The ground-state spin of Fe₈ as a sulfide-bridged singly bridged double cubane

Sites 1, 2, 3, 5 are Fe³⁺ (s = 5/2); sites 4, 6, 7, 8 are Fe²⁺ (s = 2). H = Σ J Sᵢ·Sⱼ over 13 bonds (model values, cm⁻¹):
J = 200 on 1–2, 1–3, 1–4, 2–3, 2–4, 3–4, 5–6, 5–7, 5–8
J = 100 on 4–5, 6–7, 6–8, 7–8
Without diagonalizing, which total spin from 0 to 18 has the least energy E(S)? M is the total Sᶻ.

Bounds, including those in the coupled state's steps, are rounded outwards (lower ones down, upper ones up). Differences and the percentage come from the printed bounds.

Lieb–Mattis fails on the loop 1–2–3–1, with its 3 antiferromagnetic bonds. A best collinear state turns 2, 3, 5 down and frustrates 1–4, 2–3, 6–7, 6–8, 7–8, for an energy −11450 + 2×3450 = −4550 and |M| = 3.

S(A) sums the spins on the sites A, and a ⊗ b → c gives the sizes of two spins and of their sum. In a coupled state Sᵢ acts as gᵢS(A) (projection theorem), with g = 1 at first. Joining A to B adds the energy K times the product S(A)·S(B), where K = Σ J gᵢgⱼ over the bonds between them:
  Align S(4,7) to 4: g = 1/2.
  S₁ with S₂, 5/2 ⊗ 5/2 → 1: product (2 − 8.75 − 8.75)/2 = −7.75, K = 200, energy −1550; g scales by 1/2 and 1/2.
  S₆ with S₈, 2 ⊗ 2 → 3: product (12 − 6 − 6)/2 = 0, K = 100, energy 0; g scales by 1/2 and 1/2.
  S(1,2) with S₃, 1 ⊗ 5/2 → 3/2: product (3.75 − 2 − 8.75)/2 = −3.5, K = 2×200×(1/2) = 200, energy −700; g scales by (2 − 3.5)/3.75 = −2/5 and 7/5.
  S(1,2,3) with S(4,7), 3/2 ⊗ 4 → 5/2: product (8.75 − 3.75 − 20)/2 = −7.5, K = 2×200×(−1/5)×(1/2) + 200×(1/2)×(7/5) = 100, energy −750; g scales by (3.75 − 7.5)/8.75 = −3/7 and 10/7.
  S(1,2,3,4,7) with S(6,8), 5/2 ⊗ 3 → 11/2: product (35.75 − 8.75 − 12)/2 = 7.5, K = 2×100×(1/2)×(5/7) = 500/7, energy 3750/7; g scales by (8.75 + 7.5)/35.75 = 5/11 and 6/11.
  S(1,2,3,4,6,7,8) with S₅, 11/2 ⊗ 5/2 → 3: product (12 − 35.75 − 8.75)/2 = −16.25, K = 100×(25/77) + 2×200×(3/11) + 200×(25/77) = 15900/77, energy < −3355.519.
So min E ≤ −1550 − 700 − 750 + 3750/7 − 3355.519 < −5819.8, with S = 3. A matrix-product state certifies E(3) ≤ −5908.9. Any sector with a lower bound above that is out.

Split H − 350M into solvable pieces, whose minima add up to a lower bound. M′ is a piece's own M:
  100 S₅·S(4,6,7,8) is least at 5/2 ⊗ 8 → 11/2: 100×(−22.5) = −2250
  100 S(1,2,3,4)² − 350M′ is least at spin 3/2: 100×3.75 − 350×(3/2) = −150
  50 S(5,6,7,8)² − 350M′ is least at spin 5/2: 50×8.75 − 350×(5/2) = −437.5
Bonds in several pieces get their full J: 2×100 = 200 on 5–6. The pieces' fields total 350 on every site. Subtract the squares' s(s+1) terms, 4562.5. The sum is −2250 − 150 − 437.5 − 4562.5 = −7400, so at M = S, E(S) ≥ −7400 + 350S. That reaches −5908.9 at S ≈ 4.26, and excludes S ≥ 5.

A moment bound minimizes ⟨H⟩ requiring only ⟨O†O⟩ ≥ 0 for spin polynomials O of a given degree (at degree 3, scalars and vectors on connected sites), and that S² acts as S(S+1) in the moments used. Optimality adds two facts about a sector's lowest state: ⟨[H, Sᵢ·Sⱼ×Sₖ]⟩ = 0, and ⟨[O, [H, O]]⟩ ≥ 0 for O = Σ c Sᵢ·Sⱼ. Certified bounds on E(S) (costs are for S = 3), with a dash where one wasn't run:
S | multiplets | degree 1 (8 moments, <0.1 s) ≥ | degree 2 (65, <0.1 s) ≥ | + optimality (65, 0.1 s) ≥ | + degree 3 (204, 0.2 s) ≥ | trial ≤
0 | 1650 | −6308.0 | −5800.4 | – | – | –
1 | 4735 | −6520.2 | −5912.5 | −5912.2 | −5905.4 | −5893.6
2 | 7221 | −6591.0 | −5955.1 | −5954.7 | −5945.5 | −5906.2
3 | 8844 | −6591.1 | −5927.1 | −5926.3 | −5915.1 | −5908.9
4 | 9500 | −6523.2 | −5823.6 | −5823.3 | −5813.9 | −5810.7
The spins not listed are already excluded.

Degree 1 removes none; degree 2 removes S = 0 and 4; optimality removes none; degree 3 removes S = 1. E(3) is enclosed to 6.2 cm⁻¹ (0.10% of 5908.9). The bounds don't decide between S = 2 and 3. The trial energy for S = 2 is 2.7 cm⁻¹ above that for 3, and E(2) is enclosed to 39.3.

Uncertified mean ⟨Sᶻᵢ⟩ at M = S = 3 in the last relaxation (trial state in brackets): −0.36 (−0.32) on {1,2,3}, 1.41 (1.45) on {4}, −1.87 (−1.87) on {5}, 1.51 (1.46) on {6,7,8}. Over all sites they add up to M, apart from rounding.